Ground state of 6 logarithmic charges on the half-line x > −1 beside 2 fixed charges

6 classical unit charges move on the half-line x > −1, with the pair energy −ln|x − x′|. Each also has the energy U(x) = x − 5 ln|x + 1| − (3/2) ln|x|, from a uniform field, a charge 5 fixed at −1 and a charge 3/2 fixed at 0. Find the lowest energy E₀, and how many charges lie on each side of 0.

Bounds, including the cost of any other n, are rounded outwards (lower ones down, upper ones up). Gaps come from the printed bounds.

With the order fixed, and the number n of charges left of 0, every term is convex, so the energy lies above its tangent plane and a stationary point is that sector's minimum. Following Stieltjes, let y = Π(x − x_i). The force on x_i from the other mobile charges is y″/(2y′), and must equal U′ = 1 − 5/(x + 1) − (3/2)/x. So (x² + x)y″ + (−2x² + 11x + 3)y′ vanishes at all 6 zeros of y, and is a multiple of y. The leading power fixes the factor as −12x + λ, with λ still free.

Moving −12xy to the left leaves a tridiagonal eigenvalue problem for λ:
1 ↦ 12x
x ↦ 10x² + 11x + 3
x² ↦ 8x³ + 24x² + 8x
x³ ↦ 6x⁴ + 39x³ + 15x²
x⁴ ↦ 4x⁵ + 56x⁴ + 24x³
x⁵ ↦ 2x⁶ + 75x⁵ + 35x⁴
x⁶ ↦ 96x⁶ + 48x⁵
The leading minors of λ minus this matrix, by the three-term recursion, are
λ
λ² − 11λ − 36
λ³ − 35λ² + 148λ + 864
λ⁴ − 74λ³ + 1393λ² − 3588λ − 29376
λ⁵ − 130λ⁴ + 5393λ³ − 76556λ² + 150240λ + 1520640
λ⁶ − 205λ⁵ + 15003λ⁴ − 470671λ³ + 5696920λ² − 9245040λ − 109935360
λ⁷ − 301λ⁶ + 34587λ⁵ − 1898479λ⁴ + 50363608λ³ − 548799984λ² + 763165440λ + 10407813120

The last has 7 real roots. Each gives a y with a different n, as isolating its zeros in interval arithmetic shows, so every sector is covered. Σx and E use the unrounded zeros.
λ | Σx | zeros | n | E, at least
−3.278 | 49.639 | 2.327, 4.116, 6.217, 8.762, 11.949, 16.268 | 0 | −55.308440
8.293 | 43.853 | −0.284, 3.358, 5.561, 8.151, 11.365, 15.703 | 1 | −49.4411
22.301 | 36.85 | −0.434, −0.177, 4.59, 7.315, 10.59, 14.966 | 2 | −39.5864
38.591 | 28.705 | −0.539, −0.309, −0.123, 6.106, 9.556, 14.015 | 3 | −25.4931
57.066 | 19.467 | −0.617, −0.414, −0.234, −0.092, 8.068, 12.755 | 4 | −6.8744
77.668 | 9.166 | −0.677, −0.498, −0.33, −0.184, −0.071, 10.926 | 5 | 16.5920
100.359 | −2.18 | −0.724, −0.567, −0.413, −0.27, −0.149, −0.057 | 6 | 45.3097
Each sector attains its E, so −55.308440 ≤ E₀ ≤ −55.308439, with n = 0. Any other n costs at least 5.8 more. For n = 0, y ≈ x⁶ − 49.64x⁵ + 959.4x⁴ − 9189x³ + 45685x² − 110800x + 101400.

Cluster bounds, for comparison. Averaging over all subsets of m charges, E is 30/(m(m − 1)) times the mean energy of a subset in the weaker field tU, with t = (m − 1)/5. The same equation gives a subset's minimum. The last column is the gap per pair, relative to the unit coupling.
m | t | best positions | minimum | factor | lower bound | gap
2 | 1/5 | 3.533, 13.007 | −4.23978 | 15 | −63.597 | 55%
3 | 2/5 | 2.946, 7.417, 14.452 | −11.899801 | 5 | −59.500 | 28%
4 | 3/5 | 2.646, 5.594, 9.563, 15.288 | −22.98687 | 5/2 | −57.468 | 14%
5 | 4/5 | 2.458, 4.675, 7.423, 10.955, 15.853 | −37.46424 | 3/2 | −56.197 | 5.9%